Vibrational levels v = 0 to 6 of ²³Na¹²C⁻

The ³Σ⁻ state of ²³Na¹²C⁻, not rotating and with electron spin ignored, is modelled in cm⁻¹ on the whole line by

H = −4.191 d²/dx² + V, V = 6440y² − 100y³ + 600y⁵ + 800y⁶, y = 1 − e⁻ˣ < 1.

Here x = 1.4(r − 2.374) for a bond length r in Å, and the reduced mass 7.8845 u gives the kinetic coefficient K = 4.191. V was fitted to B3LYP/def2-TZVPPD energies from 2.04 to 3.07 Å (rms error 1 cm⁻¹ about its unrounded minimum) and made to keep a single well outside that range; the rounded numbers define H.

Enclose the eigenvalues E₀ < … < E₆. Could a single Morse curve have these 7 levels? All claims are about this model, not about experiment.

Bounds, including derived ones and any figure marked "at least", are rounded outwards (lower ones down, upper ones up). Unless stated otherwise, widths and differences come from the printed numbers.

A lower bound on E₆ from a trial function needs one on E₇ first. The Morse curve M = 6500y² − 10 lies under V, since V − M ≈ 10 − 60y² − 100y³ + 600y⁵ + 800y⁶ is never negative for y ≤ 1 (Sturm's theorem). Its levels, 330.1(v + ½) − 4.191(v + ½)² − 10, are lower bounds by the min–max principle: E₀ ≥ 154.0, E₁ ≥ 475.7, E₂ ≥ 789.0, E₃ ≥ 1094.0, E₄ ≥ 1390.5, E₅ ≥ 1678.7, E₆ ≥ 1958.5 and E₇ ≥ 2230.0.

As trial functions take φ_v = exp(−(38.92 − v)x − 39.4e⁻ˣ) L_v^(77.84 − 2v)(78.8e⁻ˣ), with L a Laguerre polynomial. They are the eigenfunctions of a Morse curve close to 6505.9(y + 0.000508)², and their mean energies ε and variances σ² are rational. Kato's inequalities, ε − σ²/(β − ε) ≤ E_v ≤ ε + σ²/(ε − α) for E_(v−1) ≤ α < ε < β ≤ E_(v+1), pass each level's best bound so far to its neighbour. Going down, the first step is 1968.74474 − 56.3001/(2230.0 − 1968.74474) for E₆. Going up from E₀ ≤ 163.2468, the first step is 483.45425 + 7.1972/320.20745 for E₁.

v | ε | σ² | lower | upper
0 | 163.24676 | 2.225 | 163.2398 | 163.2468
1 | 483.45425 | 7.1972 | 483.4311 | 483.4768
2 | 795.57295 | 13.117 | 795.5298 | 795.6150
3 | 1099.90026 | 15.737 | 1099.8472 | 1099.9520
4 | 1396.70910 | 15.143 | 1396.6567 | 1396.7602
5 | 1686.24860 | 20.916 | 1686.1745 | 1686.3209
6 | 1968.74474 | 56.3001 | 1968.5292 | 1968.9441

Lehmann's method uses all functions at once: if (H − λ)(H − 2230.0) is negative on a j-dimensional space, at least j levels lie between λ and 2230.0, and as at most 7 lie below that, E_(7−j) > λ. Take exp(−(32.92 + k)x − 39.4e⁻ˣ) for k = 0, …, N − 1, which span φ₀ to φ₆ at N = 7. With Ritz values from above, the widths for some of the levels, in parts per million of the fundamental (320.2 cm⁻¹), are as follows. The first row is the table above, and the others are taken before rounding. Only the first row's time includes optimizing the exponents.

functions | E₀ | E₁ | E₃ | E₄ | E₅ | E₆ | time
one each | 22 | 140 | 330 | 320 | 460 | 1300 | 600 ms
N = 7 | <0.001 | 0.0053 | 0.33 | 26 | 97 | 610 | 6 ms
N = 11 | <0.001 | <0.001 | 0.013 | 0.28 | 1.9 | 130 | 10 ms
N = 15 | <0.001 | <0.001 | <0.001 | <0.001 | 0.0043 | 0.040 | 10 ms

For v = 3 and 4, ε is provably below E_v (by up to 0.0039), so the mean alone would have been a false upper bound. The best of these enclosures for ²³Na¹²C⁻, rounded outwards, are:

v | E_v | E_v − 2E_(v−1) + E_(v−2)
0 | [163.24114, 163.24115] | –
1 | [483.44311, 483.44312] | –
2 | [795.56466, 795.56467] | [−8.08044, −8.08040]
3 | [1099.90093, 1099.90094] | [−7.78530, −7.78526]
4 | [1396.71298, 1396.71299] | [−7.52424, −7.52420]
5 | [1686.22873, 1686.22874] | [−7.29632, −7.29628]
6 | [1968.64454, 1968.64456] | [−7.09996, −7.09991]

A Morse spectrum has equal second differences, so these levels are not one. Extrapolating it from the lowest three gives 15E₂ − 24E₁ + 10E₀ for v = 6. That lies in [1963.24642, 1963.24691], and is too low by at least 5.3 cm⁻¹.

Gaps and ratios use the printed bounds unless stated. Intermediate decimals and uncertified values are each rounded from full precision.